A three-state model of the C1–C2 spin correlation in cyclopropenethione, bounded by hand

Cyclopropenethione, C₃H₂S, is the planar ring C(S)–CH–CH, numbered 1 to 3 in that order, with S4 on C1. The ring atoms lie on a circle in the yz plane, with z pointing from its centre to C1 and numbers increasing from +z towards +y, and outside bonds are radial. Its bonds, and their symmetric copies, are C1–C2 = 1.43, C2–C3 = 1.34, C1–S4 = 1.62 and C–H = 1.09 Å. Take the Coulomb Hamiltonian Ĥ of 4 π electrons (32 more are frozen) in 4 orbitals: π₁² π₂² of Hartree–Fock (RHF) in cc-pVDZ, and the 2 virtual π combinations closest to the STO-3G space. A is the C1–C2 spin correlation, the scalar product of the π spins on the two atoms, averaged over its C₂v images. Atomic orbitals are the valence STO-3G functions, projected on the active orbitals and Löwdin-orthogonalized.

Keep only the RHF determinant Φ and the normalized parts π₁² → π₃² of ĤΦ and π₂ → π₄ of AΦ. In that order, rounding defines a finite model. With rows separated by semicolons, the energy above Φ's, in 0.01 Eh, is
H = [0, 9, 0; 9, 98, 0; 0, 0, 37],
and A = −0.07744 + 0.001B, with
B = [0, 0, 81; 0, 66, 0; 81, 0, −7].
Enclose ⟨B⟩ in the lowest eigenvector ψ of H, whose eigenvalue is E₀. Bounds are rounded outwards.

The bounds on s² and 2sΔ, and the second proof's energy U, are rounded up before they are used. Widths and the percentage come from the printed numbers.

Without its first row and column, H has Gershgorin discs that start at 98 and 37. By interlacing, its second eigenvalue is at least β = 37. The discs of B give −88 ≤ B ≤ 81. A trial vector with mean energy U and variance σ² is within an angle of ψ whose sine s obeys s² ≤ σ²/(σ² + (β − U)²). If B has mean b and variance Δ² in it, splitting ψ along and across it gives b − 2sΔ − s²(b + 88) ≤ ⟨B⟩ ≤ b + 2sΔ + s²(81 − b).

Φ itself has U = b = 0, σ² = 9² = 81 and Δ² = 81² = 6561. So s² ≤ 81/(81 + 37²) ≈ 0.0559, 2sΔ ≤ 38.4, and ⟨B⟩ lies in [−44, 43].

First-order perturbation theory gives (1, −9/98, 0/37), and 20 times that rounds to v = (20, −2, 0). Then v·v = 404, Hv = (−18, −16, 0) and Bv = (0, −132, 1620), so U = −328/404 ≈ −0.811881, σ² = 580/404 − U² ≈ 0.77649, b = 264/404 ≈ 0.653 and Δ² = 2641824/404 − b² ≈ 6539. So s² ≤ 0.77649/(0.77649 + 37.812²) ≈ 0.000543, 2sΔ ≤ 3.77, and ⟨B⟩ lies in [−3.2, 4.5].

Correcting each entry but the first by its residual over H_ii − U gives (20, −2 + 17.6/98.8, 0/37.8), and 5 times that rounds to v = (100, −9, 0). Then v·v = 10081, Hv = (−81, 18, 0) and Bv = (0, −594, 8100), so U = −8262/10081 ≈ −0.8195616, σ² = 6885/10081 − U² ≈ 0.011287, b = 5346/10081 ≈ 0.530 and Δ² = 65962836/10081 − b² ≈ 6543. So s² ≤ 0.011287/(0.011287 + 37.82²) ≈ 7.90×10⁻⁶, 2sΔ ≤ 0.455, and ⟨B⟩ lies in [0.07, 0.99].

Correcting each entry but the first by its residual over H_ii − U gives (100, −9 − 10.6/98.8, 0/37.8), and 5 times that rounds to v = (500, −46, 0). Then v·v = 252116, Hv = (−414, −8, 0) and Bv = (0, −3036, 40500), so U = −206632/252116 ≈ −0.81959098, σ² = 171460/252116 − U² ≈ 0.0083544, b = 139656/252116 ≈ 0.554 and Δ² = 1649467296/252116 − b² ≈ 6542. So s² ≤ 0.0083544/(0.0083544 + 37.82²) ≈ 5.85×10⁻⁶, 2sΔ ≤ 0.392, and ⟨B⟩ lies in [0.16, 0.95].

A second proof needs no gap. If H + λB − L is positive, its mean in ψ gives λ⟨B⟩ ≥ L − E₀ ≥ L − U, with U = −0.81959 from the last v. Each L is just under the lowest eigenvalue of H + λB, found numerically, at the best of 12 round λ of each sign. For λ = 0.001 and L = −0.81931 that matrix is [0.81931, 9, 0.081; 9, 98.88531, 0; 0.081, 0, 37.81231]. Eliminating from the last row up, exactly but shown rounded, leaves [0.819136, 9; 9, 98.88531], and finally 0.819136 − 9²/98.88531 ≈ 6×10⁻⁶. All pivots are positive, so ⟨B⟩ ≥ (−0.81931 + 0.81959)/0.001 = 0.28.

For λ = −0.001 and L = −0.8204 that matrix is [0.8204, 9, −0.081; 9, 98.7544, 0; −0.081, 0, 37.8274]. Eliminating from the last row up, exactly but shown rounded, leaves [0.820227, 9; 9, 98.7544], and finally 0.820227 − 9²/98.7544 ≈ 1×10⁻⁵. All pivots are positive, so ⟨B⟩ ≤ (−0.8204 + 0.81959)/(−0.001) = 0.81.

The second proof's interval is 1.5 times narrower than the first proof's best. Together they put ⟨B⟩ in [0.28, 0.81], and this model's ⟨A⟩ in [−0.07716, −0.07663]. Diagonalization (uncertified) gives E₀ = −0.81967, a second eigenvalue of 37.0 against β = 37, and ⟨B⟩ = 0.543, of whose size the width is 98%. With all ¹A₁ states of these orbitals, ⟨A⟩ would be −0.0723; the bounds cover neither the truncation nor the rounding.